Thermal correlation of the spin-½ Kitaev–Heisenberg model on the star (3.12.12) lattice at T = 20

The infinite star (3.12.12) lattice has sites A to F in each cell (x,y). With a bare letter meaning cell 0, the bonds of type 1 are the translates of A–B, C–D and E–F; those of type 2 are the translates of A–C, B–E(−1,0) and D–F; those of type 3 are the translates of A–F(0,−1), B–C and D–E. Each site has Pauli matrices X, Y, Z, and H is the sum of 3 XᵢXⱼ + YᵢYⱼ + ZᵢZⱼ over bonds of type 1, XᵢXⱼ + 3 YᵢYⱼ + ZᵢZⱼ over bonds of type 2 and XᵢXⱼ + YᵢYⱼ + 3 ZᵢZⱼ over bonds of type 3. Bound ⟨X₁X₂⟩, where spin 1 is on A and spin 2 is on B, in any equilibrium state at temperature T = 20 that has all of H's symmetries.

Bounds are rounded outwards (lower ones down, upper ones up), unless marked "about". Gaps come from the printed numbers.

In equilibrium no local operator a can lower the free energy, which gives the energy–entropy balance ⟨a†[H,a]⟩/T ≥ ⟨a†a⟩ ln(⟨a†a⟩/⟨aa†⟩). The right side is convex, and so at least its tangent (1 + t)⟨a†a⟩ − c⟨aa†⟩ whenever c ≥ eᵗ.

Number the nearby sites 3 = C, 4 = F(0,−1), 5 = E(−1,0). Then [H, X₁] = −2iZ₁Y₂ + 2iY₁Z₂ − 6iZ₁Y₃ + 2iY₁Z₃ − 2iZ₁Y₄ + 6iY₁Z₄ and [H, Z₁] = −6iY₁X₂ + 2iX₁Y₂ − 2iY₁X₃ + 6iX₁Y₃ − 2iY₁X₄ + 2iX₁Y₄, and so on. Symmetry, with complex conjugation, reduces the averages needed below to m₁ = ⟨X₁X₂⟩, m₂ = ⟨Z₁Z₂⟩, m₃ = ⟨Z₁Z₄⟩, m₄ = ⟨X₁X₄⟩, m₅ = ⟨Z₂Z₄⟩, m₆ = ⟨Y₂Y₄⟩ and m₇ = ⟨X₂X₄⟩. Each inequality is scaled to whole numbers.

For a lower bound:
a = −iY₂ + X₁Z₂ − iY₁ + Z₁X₂ has ⟨a†a⟩ = 4 − 4m₁ + 8m₂, ⟨aa†⟩ = 4 + 4m₁ and ⟨a†[H,a]⟩ = 16 − 48m₁ − 24m₃ − 16m₄ − 24m₅ − 8m₆ + 8m₇, and with t = 1, c = 11/4 gives 19 + 83m₁ − 80m₂ − 6m₃ − 4m₄ − 6m₅ − 2m₆ + 2m₇ ≥ 0.
a = −iY₂ + X₁Z₂ + iY₁ − Z₁X₂ has ⟨a†a⟩ = 4 − 4m₁ − 8m₂, ⟨aa†⟩ = 4 + 4m₁ and ⟨a†[H,a]⟩ = 32 − 48m₁ − 48m₂ − 24m₃ − 16m₄ + 24m₅ + 8m₆ + 8m₇, and with t = 1, c = 11/4 gives 23 + 83m₁ + 68m₂ − 6m₃ − 4m₄ + 6m₅ + 2m₆ + 2m₇ ≥ 0.
Added with weights 5, 6, these make 233 + 913m₁ + 8m₂ − 66m₃ − 44m₄ + 6m₅ + 2m₆ + 22m₇ ≥ 0. As no m exceeds 1 in size, m₁ ≥ −381/913, about −0.417.

For an upper bound:
a = −iY₂ − X₁Z₂ + iY₁ + Z₁X₂ has ⟨a†a⟩ = 4 + 4m₁, ⟨aa†⟩ = 4 − 4m₁ − 8m₂ and ⟨a†[H,a]⟩ = −32 − 56m₁ − 24m₂ − 24m₃ − 16m₄ − 8m₇, and with t = 0, c = 1 gives −4 − 27m₁ − 23m₂ − 3m₃ − 2m₄ − m₇ ≥ 0.
a = −iY₂ − X₁Z₂ − iY₁ − Z₁X₂ has ⟨a†a⟩ = 4 + 4m₁, ⟨aa†⟩ = 4 − 4m₁ + 8m₂ and ⟨a†[H,a]⟩ = −16 − 40m₁ − 24m₂ − 24m₃ − 16m₄ − 8m₇, and with t = 1/4, c = 9/7 gives −23 − 425m₁ + 318m₂ − 42m₃ − 28m₄ − 14m₇ ≥ 0.
The positive operator (1 + X₂X₄)(1 + X₁X₄) gives 1 + m₁ + m₄ + m₇ ≥ 0.
Added with weights 14, 1, 28, these make −51 − 775m₁ − 4m₂ − 84m₃ − 28m₄ ≥ 0. As no m exceeds 1 in size, m₁ ≤ 13/155, about 0.084.

Imposing this for every a on k connected sites, at 12 equally spaced t up to ±0.6875, with stationarity and positive density matrices on k + 1 sites, is a semidefinite program. Gaps are relative to the size of a 14-site cluster's uncertified −0.14.
k | shapes of k sites | unknown averages | m₁ ≥ | m₁ ≤ | gap | time
1 | 1 | 4 | −1.000 | 0.432 | 1023% | 0.08 s
2 | 2 | 7 | −0.234 | −0.084 | 107% | 0.1 s
3 | 2 | 66 | −0.178 | −0.108 | 50% | 0.9 s

At k = 3, the range is [−0.578, 0.578] without the balance inequalities, [−0.306, −0.104] with only the negative t, [−0.178, −0.094] with only the positive t, and [−0.179, −0.106] with four t up to ±0.5625. Leaving out stationarity changes neither end by as much as 0.001. At other temperatures, with the t spaced to suit, it is [−0.040, −0.035] at T = 80, [−0.083, −0.065] at T = 40, [−0.359, −0.140] at T = 10 and [−0.530, −0.118] at T = 5.